A four-state model of the C5–C6 spin correlation in 4-fluorophenol, bounded by hand

4-Fluorophenol, C₆H₅FO, is the planar ring C(OH)–CH–CH–C(F)–CH–CH, numbered 1 to 6 in that order, with O7 on C1 and F8 on C4. The ring atoms lie on a circle in the yz plane, with z pointing from its centre to C1 and numbers increasing from +z towards +y, and outside bonds are radial (120° angles within substituents, O–H turned towards the next ring atom). It has C1–C2 = 1.41, C2–C3 = 1.40, C3–C4 = 1.39, C4–C5 = 1.39, C5–C6 = 1.40, C6–C1 = 1.40, C1–O7 = 1.35, C4–F8 = 1.34, O–H = 0.97 and C–H = 1.09 Å. Take the Coulomb Hamiltonian Ĥ of 10 π electrons (48 more are frozen) in 8 orbitals: π₁² π₂² π₃² π₄² π₅² of Hartree–Fock (RHF) in cc-pVDZ, and the 3 virtual π combinations closest to the STO-3G space. A is the C5–C6 spin correlation, the scalar product of the π spins on the two atoms. Atomic orbitals are the valence STO-3G functions, projected on the active orbitals and Löwdin-orthogonalized.

Keep only the RHF determinant Φ and the normalized parts π₄ π₅ → π₆ π₇ of ĤΦ, π₅ → π₆ of AΦ and π₄² → π₆² of ĤΦ. In that order, rounding defines a finite model. With rows separated by semicolons, the energy above Φ's, in 0.01 Eh, is
H = [0, 10, 0, 8; 10, 75, 0, 0; 0, 0, 35, 0; 8, 0, 0, 66],
and A = −0.16699 + 0.001B, with
B = [0, 33, 104, 93; 33, 85, −69, −59; 104, −69, 48, −78; 93, −59, −78, 127].
Enclose ⟨B⟩ in the lowest eigenvector ψ of H, whose eigenvalue is E₀. Bounds are rounded outwards.

The bounds on s² and 2sΔ, and the second proof's energy U, are rounded up before they are used. Widths and the percentage come from the printed numbers.

Without its first row and column, H has Gershgorin discs that start at 75, 35 and 66. By interlacing, its second eigenvalue is at least β = 35. The discs of B give −230 ≤ B ≤ 357. A trial vector with mean energy U and variance σ² is within an angle of ψ whose sine s obeys s² ≤ σ²/(σ² + (β − U)²). If B has mean b and variance Δ² in it, splitting ψ along and across it gives b − 2sΔ − s²(b + 230) ≤ ⟨B⟩ ≤ b + 2sΔ + s²(357 − b).

Φ itself has U = b = 0, σ² = 10² + 8² = 164 and Δ² = 33² + 104² + 93² = 20554. So s² ≤ 164/(164 + 35²) ≈ 0.119, 2sΔ ≤ 99.0, and ⟨B⟩ lies in [−127, 142].

First-order perturbation theory gives (1, −10/75, 0/35, −8/66), and 20 times that rounds to v = (20, −3, 0, −2). Then v·v = 413, Hv = (−46, −25, 0, 28) and Bv = (−285, 523, 2443, 1783), so U = −901/413 ≈ −2.18160, σ² = 3525/413 − U² ≈ 3.7757, b = −10835/413 ≈ −26.235 and Δ² = 9502092/413 − b² ≈ 22320. So s² ≤ 3.7757/(3.7757 + 37.182²) ≈ 0.00273, 2sΔ ≤ 15.7, and ⟨B⟩ lies in [−43, −9].

Correcting each entry but the first by its residual over H_ii − U gives (20, −3 + 31.5/77.2, 0/37.2, −2 − 23.6/68.2), and 5 times that rounds to v = (100, −13, 0, −12). Then v·v = 10313, Hv = (−226, 25, 0, 8) and Bv = (−1545, 2903, 12233, 8543), so U = −23021/10313 ≈ −2.2322312, σ² = 51765/10313 − U² ≈ 0.036537, b = −294755/10313 ≈ −28.581 and Δ² = 233443572/10313 − b² ≈ 21820. So s² ≤ 0.036537/(0.036537 + 37.232²) ≈ 2.64×10⁻⁵, 2sΔ ≤ 1.52, and ⟨B⟩ lies in [−30.2, −27.0].

A second proof needs no gap. If H + λB − L is positive, its mean in ψ gives λ⟨B⟩ ≥ L − E₀ ≥ L − U, with U = −2.23223 from the last v. Each L is just under the lowest eigenvalue of H + λB, found numerically, at the best of 12 round λ of each sign. For λ = 0.001 and L = −2.26137 that matrix is [2.26137, 10.033, 0.104, 8.093; 10.033, 77.34637, −0.069, −0.059; 0.104, −0.069, 37.30937, −0.078; 8.093, −0.059, −0.078, 68.38837]. Eliminating from the last row up, exactly but shown rounded, leaves [1.303654, 10.039982, 0.11323; 10.039982, 77.346319, −0.069067; 0.11323, −0.069067, 37.309281], then [1.30331, 10.040192; 10.040192, 77.346191], and finally 1.30331 − 10.040192²/77.346191 ≈ 8×10⁻⁶. All pivots are positive, so ⟨B⟩ ≥ (−2.26137 + 2.23223)/0.001 = −29.14.

For λ = −0.001 and L = −2.20514 that matrix is [2.20514, 9.967, −0.104, 7.907; 9.967, 77.12014, 0.069, 0.059; −0.104, 0.069, 37.15714, 0.078; 7.907, 0.059, 0.078, 68.07814]. Eliminating from the last row up, exactly but shown rounded, leaves [1.286774, 9.960147, −0.113059; 9.960147, 77.120089, 0.068932; −0.113059, 0.068932, 37.157051], then [1.28643, 9.960357; 9.960357, 77.119961], and finally 1.28643 − 9.960357²/77.119961 ≈ 9×10⁻⁶. All pivots are positive, so ⟨B⟩ ≤ (−2.20514 + 2.23223)/(−0.001) = −27.09.

The second proof's interval is 1.6 times narrower than the first proof's best. Together they put ⟨B⟩ in [−29.14, −27.09], and this model's ⟨A⟩ in [−0.19613, −0.19408]. Diagonalization (uncertified) gives E₀ = −2.23275, a second eigenvalue of 35.0 against β = 35, and ⟨B⟩ = −28.116, of whose size the width is 7.3%. With all ¹A′ states of these orbitals, ⟨A⟩ would be −0.2425; the bounds cover neither the truncation nor the rounding.